15 + 6 unequal charges on the sphere S⁴ with the inverse-cube repulsion 1/r³

21 classical particles lie on the unit sphere in ℝ⁵: 15 of kind A with charge q = 1 and 6 of kind B with charge q = 3. A pair at chord distance r has the energy qq′ times 1/r³. Enclose the lowest total energy E₀.

Bounds are rounded outwards (lower ones down, upper ones up). Unless stated otherwise, gaps come from the printed bounds, and shares of the gap are rounded so that they add up.

With t = x·y = 1 − r²/2, two unit charges have f(t) = 1/(2 − 2t)^(3/2). The zonal polynomials of S⁴ are P₁ = t, P₂ = (5t² − 1)/4, P₃ = (7t³ − 3t)/4, P₄ = (21t⁴ − 14t² + 1)/8, … By the addition theorem, Σ_ij z_i z_j P_k(t_ij) ≥ 0 for any weights z.

First take z = q. Then any h = Σ c_k P_k ≤ f with c₁, c₂, … ≥ 0 gives E₀ ≥ [1089c₀ − 69h(1)]/2, as Σq = 33 and Σq² = 69. That is the Delsarte–Yudin problem for M = 363/23 ≈ 15.783 equal particles. If their low multipoles vanished, a particle's partners would have Σ t^j = M⟨t^j⟩ − 1, with the uniform average ⟨t^j⟩, that is −1, 2.1565, −1, 0.3528, … The best h of degree m touches f at the nodes t of their Gauss or Radau rule, with weights w, and proves 34.5 Σ w f. The table uses the unrounded t and w.
m | t (w) | f(t) | lower bound
1 | −0.068 (14.78) | 0.3205 | 163.4
2 | −1 (2.07), 0.084 (12.72) | 0.1250, 0.4032 | 185.8
3 | −0.604 (4.86), 0.196 (9.92) | 0.1740, 0.4900 | 196.88

A single h touches f at the same t for all pairs, whatever their charges. Instead give pairs of the kinds a and b their own h_ab = c_ab + Σ G_k[a, b] P_k ≤ f. If the matrices G_k are positive semidefinite, each multipole term T_k = ½ Σ_ij q_i q_j G_k[a_i, a_j] P_k(t_ij) is nonnegative, and E is a constant plus Σ_pairs qq′(f − h_ab) + Σ T_k. A certificate of degree 4, checked in interval arithmetic, is
h_AA = 0.55809 + 1.0008 P₁ + 1.0021 P₂ + 0.6739 P₃ + 0.2395 P₄
h_AB = 0.50548 + 0.8003 P₁ + 0.6584 P₂ + 0.3065 P₃ + 0.0268 P₄
h_BB = 0.46128 + 0.64 P₁ + 0.4326 P₂ + 0.1395 P₃ + 0.003 P₄
The G_k pass an exact positivity test, with determinants 3.2×10⁻⁵, 1.8×10⁻⁵, 6.7×10⁻⁵, 2.6×10⁻⁷. The constant is qq′c_ab for each pair, less ½q² Σ_k G_k[a, a] for each particle:
E₀ ≥ 105 × 0.55809 + 270 × 0.50548 + 135 × 0.46128 − 7.5 × 2.9163 − 27 × 1.2151 = 202.6719.

Semidefinite programs give the best certificates. The middle columns are the dual optimum's nearest shell with at least 0.05 partners, as t (partners), and are uncertified.
degree | A around A | A around B | B around B | lower bound | seconds
1 | −0.002 (14) | −0.063 (15) | −0.127 (5) | 164.0 | 0.05
2 | 0.191 (10.92) | 0.091 (13.74) | −0.021 (4.08) | 187.3 | 0.07
4 | 0.394 (7.47) | 0.227 (9.36) | 0.018 (4.32) | 202.69 | 0.1
5 | 0.392 (7.38) | 0.227 (9.54) | 0.025 (4.15) | 202.70 | 0.1
9 | 0.392 (7.38) | 0.227 (9.54) | 0.025 (4.15) | 202.70 | 0.2
16 | 0.392 (7.38) | 0.227 (9.54) | 0.025 (4.15) | 202.70 | 0.5

The best of 800 numerical descents has its nearest pairs in these ranges (up to four in a row).
pairs | t (partners) | energy of all such pairs
A around A | 0.48 to 0.36 (6.93), 0.12 (0.53), −0.2 (1.07), −0.35 to −0.36 (2.13) | 52.521
A around B | 0.27 (5), 0.2 (2), 0.13 (2), −0.46 (4) | 105.120
B around B | 0.07 (4), −0.86 (1) | 46.390
So 202.70 ≤ E₀ ≤ 204.04. Relative to the upper bound, the gap is 3.5% with a single h of degree 3, and with matrices 20% at degree 1, 8.2% at 2, 0.66% at 4, 0.66% at 5, 0.66% at 9 and 0.66% at 16.

From unrounded values, the last gap comes from f − h on AB pairs (28%), f − h on AA pairs (23%), T₃ (22%), T₅ (12%) and other terms, each no larger (15% in all). In the degree-16 certificate, the top eigenvectors of G₁, G₂, …, times the charges, weight a B 2.39, 1.95, 1.34, 0.34, −1.35 times as much as an A, against the charge ratio 3.